Ground-state conditions on ⟨X⟩ for the transverse-field Ising ferromagnet on the stacked star lattice, J = (−1, −1, −1), h = 4

Spins 1/2 with Pauli matrices X, Y, Z sit on the infinite stacked star lattice (identical layers directly above each other). Its 3D cell has six sites (A1 to A6), and A6(0,−1,0) is A6 shifted by (0,−1,0) cells. Each cell's 15 bonds form three symmetry classes:
class 1, J₁ = −1: A1–A2, A1–A3, A2–A3, A4–A5, A4–A6, A5–A6 (in a layer, making triangles)
class 2, J₂ = −1: A1–A6(0,−1,0), A2–A4, A3–A5(−1,0,0) (in a layer, making dimers)
class 3, J₃ = −1: A1–A1(0,0,1), A2–A2(0,0,1), A3–A3(0,0,1), A4–A4(0,0,1), A5–A5(0,0,1), A6–A6(0,0,1) (between layers, making chains)
H = Σ J ZᵢZⱼ − h Σ Xᵢ counts each bond once, with h = 4. Bound x, the mean of ⟨X⟩ over the sites, from both sides, for every periodic state that has the least energy per site, e.

Bounds and ranges are rounded outwards (lower ends down, upper ends up). Widths and percentages come from the printed numbers.

Let z₁, z₂, z₃ be the means of ⟨ZZ⟩ over each class and x that of ⟨X⟩ over the sites. Then e = −z₁ − 0.5 z₂ − z₃ − 4x. A ground state is stationary, ⟨[H, O]⟩ = 0 for any local O. It is also stable, ⟨P†[H, P]⟩ ≥ 0, as no local operator P can lower its energy (Bratteli–Kishimoto–Robinson). Both conditions are linear in the state, so they survive averaging over symmetries.

Call A1 site 0 and its neighbours A2, A3, A6(0,−1,0), A1(0,0,1), A1(0,0,−1) sites 1 to 5. Then
  [H, Z₀]/2i = 4Y₀
  [H, Y₀]/2i = −4Z₀ + X₀Z₁ + X₀Z₂ + X₀Z₃ + X₀Z₄ + X₀Z₅
For P = aZ₀ + ibY₀, stability reads a²(4x) + 2ab(4) + b²(4x + 2z₁ + z₂ + 2z₃) ≥ 0 for all real a and b. So x > 0 and, since |⟨ZZ⟩| ≤ 1, the determinant gives 4x² + 5x ≥ 4. That alone proves x ≥ 0.554.
Stationarity of Y₀Z₁, with equivalent strings merged, is
  x + 4⟨Y₀Y₁⟩ − 4z₁ + ⟨X₀Z₁Z₂⟩ + ⟨X₀Z₁Z₃⟩ + 2⟨X₀Z₁Z₄⟩ = 0.

Any state bounds e from above. These repeat a unit along the given cell vectors, perhaps with commuting or disjoint gates on top, so that interval arithmetic can evaluate them on the infinite lattice.
optimized unit | repeated by | e ≤
six unentangled spins | (1,0,0) (0,1,0) (0,0,1) | −4.1 + 10⁻⁶
six spins with 15 commuting gates exp(−iθSᶻSᶻ), one a bond, in local axes | (1,0,0) (0,1,0) (0,0,1) | −4.1702
two 12-site clusters | (1,0,0) (0,1,2) (0,0,4) | −4.1508
one 12-site cluster joined by three 4-site gates | (1,0,0) (0,1,0) (0,0,2) | −4.1779

The matrix ⟨P†Q⟩ over any list of operators is positive semidefinite in every state. A ground state averaged over symmetries keeps its energy, so entries can be equated under translations and 24 point operations, and many vanish or coincide by spin symmetries and time reversal. Optimizing over the remaining entries, or moments, is a semidefinite program, whose dual certificate is verified in interval arithmetic. The list is centred on A1, with 1 included, and reach is the sum of an operator's sites' distances from the centre, in bonds. This positivity uses X, Y, Z to reach 2 (54); H's own bond strings to reach 4 (27); other Pauli strings on bonds to reach 2 (48); products of spins two steps apart to reach 2 (189). Stability uses X, Y, Z to reach 1 (18); bond strings to reach 2 (54). The equations come from those short products O of two listed operators whose commutator needs no new moment. Each row minimizes and maximizes x, and also e where no trial energy is assumed.
row | constraints | moments | equations | x | width, of the possible 2 | e | seconds for x
1 | positivity, and e at most the unentangled state's | 1328 | 0 | 0.659 to 0.995 | 17% | ≥ −4.2161 | 3
2 | positivity, and e at most the best trial state's | 1328 | 0 | 0.759 to 0.967 | 10% | ≥ −4.2161 | 4
3 | positivity and stationarity, with no trial state | 1328 | 32 | −0.963 to 0.953 | 96% | −4.2157 to 4.1665 | 3
4 | row 3, and stability for P on one site | 1328 | 32 | 0.770 to 0.953 | 9.2% | −4.2157 to −4.0089 | 5
5 | row 3, and stability for sums of one-site operators | 1328 | 32 | 0.797 to 0.953 | 7.8% | −4.2157 to −4.1220 | 4
6 | row 5, with bond strings in those sums | 1458 | 62 | 0.853 to 0.953 | 5.0% | −4.2157 to −4.1626 | 8
7 | row 6 without stationarity | 1458 | 0 | 0.848 to 0.955 | 5.4% | −4.2161 to −4.1608 | 6
8 | row 6, and e at most the best trial state's | 1458 | 62 | 0.853 to 0.948 | 4.8% | ≥ −4.2157 | 7
9 | row 8 with longer lists | 3270 | 368 | 0.862 to 0.946 | 4.2% | ≥ −4.2033 | 68

Row 9 takes three-spin products to reach 2 (270) for positivity and X, Y, Z to reach 3 (120) for stability. The trial energy alone (row 2) leaves a window of 0.208, stability and stationarity alone (row 6) leave 0.1, and together (row 8) they leave 0.095. With no wavefunction at all, the conditions prove e ≤ −4.1626, which beats the unentangled state but not the best one.

The rows' certificates aren't printed. Row 9 gives the best lower bound on e, and a trial state the best upper one. So −4.2033 ≤ e ≤ −4.1779, which is 0.0779 to 0.1033 below the unentangled state's −4.1. Quantum Monte Carlo on 1344 sites at temperature 1/10 gives an uncertified −4.1863 ± 0.0012.
The result is 0.862 ≤ x ≤ 0.946, from row 9. The unentangled state has 0.800, which is ruled out, and the best trial state has 0.886. Row 8 also bounds other symmetry-averaged means:
mean | proved range
z₁ | 0.166 to 0.319
z₂ | 0.124 to 0.310
z₃ | 0.139 to 0.311
ZZ on A1–A2(0,0,1) (2 steps apart) | 0.058 to 0.263
ZZ on A1–A6(0,−1,1) (2 steps apart) | 0.031 to 0.262
ZZ on A1–A4(0,0,1) (3 steps apart) | −0.030 to 0.264

At other fields, row 6 needs no trial state to give:
h | x | e | width of e's range, relative to its lower end
1 | 0.201 to 0.728 | −2.6004 to −1.3420 | 48%
2 | 0.408 to 0.840 | −2.9070 to −2.2744 | 22%
3 | 0.629 to 0.915 | −3.4395 to −3.2070 | 6.8%
5 | 0.955 to 0.971 | −5.1461 to −5.1330 | 0.25%
6 | 0.976 to 0.981 | −6.1149 to −6.1100 | 0.080%
8 | 0.988 to 0.990 | −8.0825 to −8.0812 | 0.016%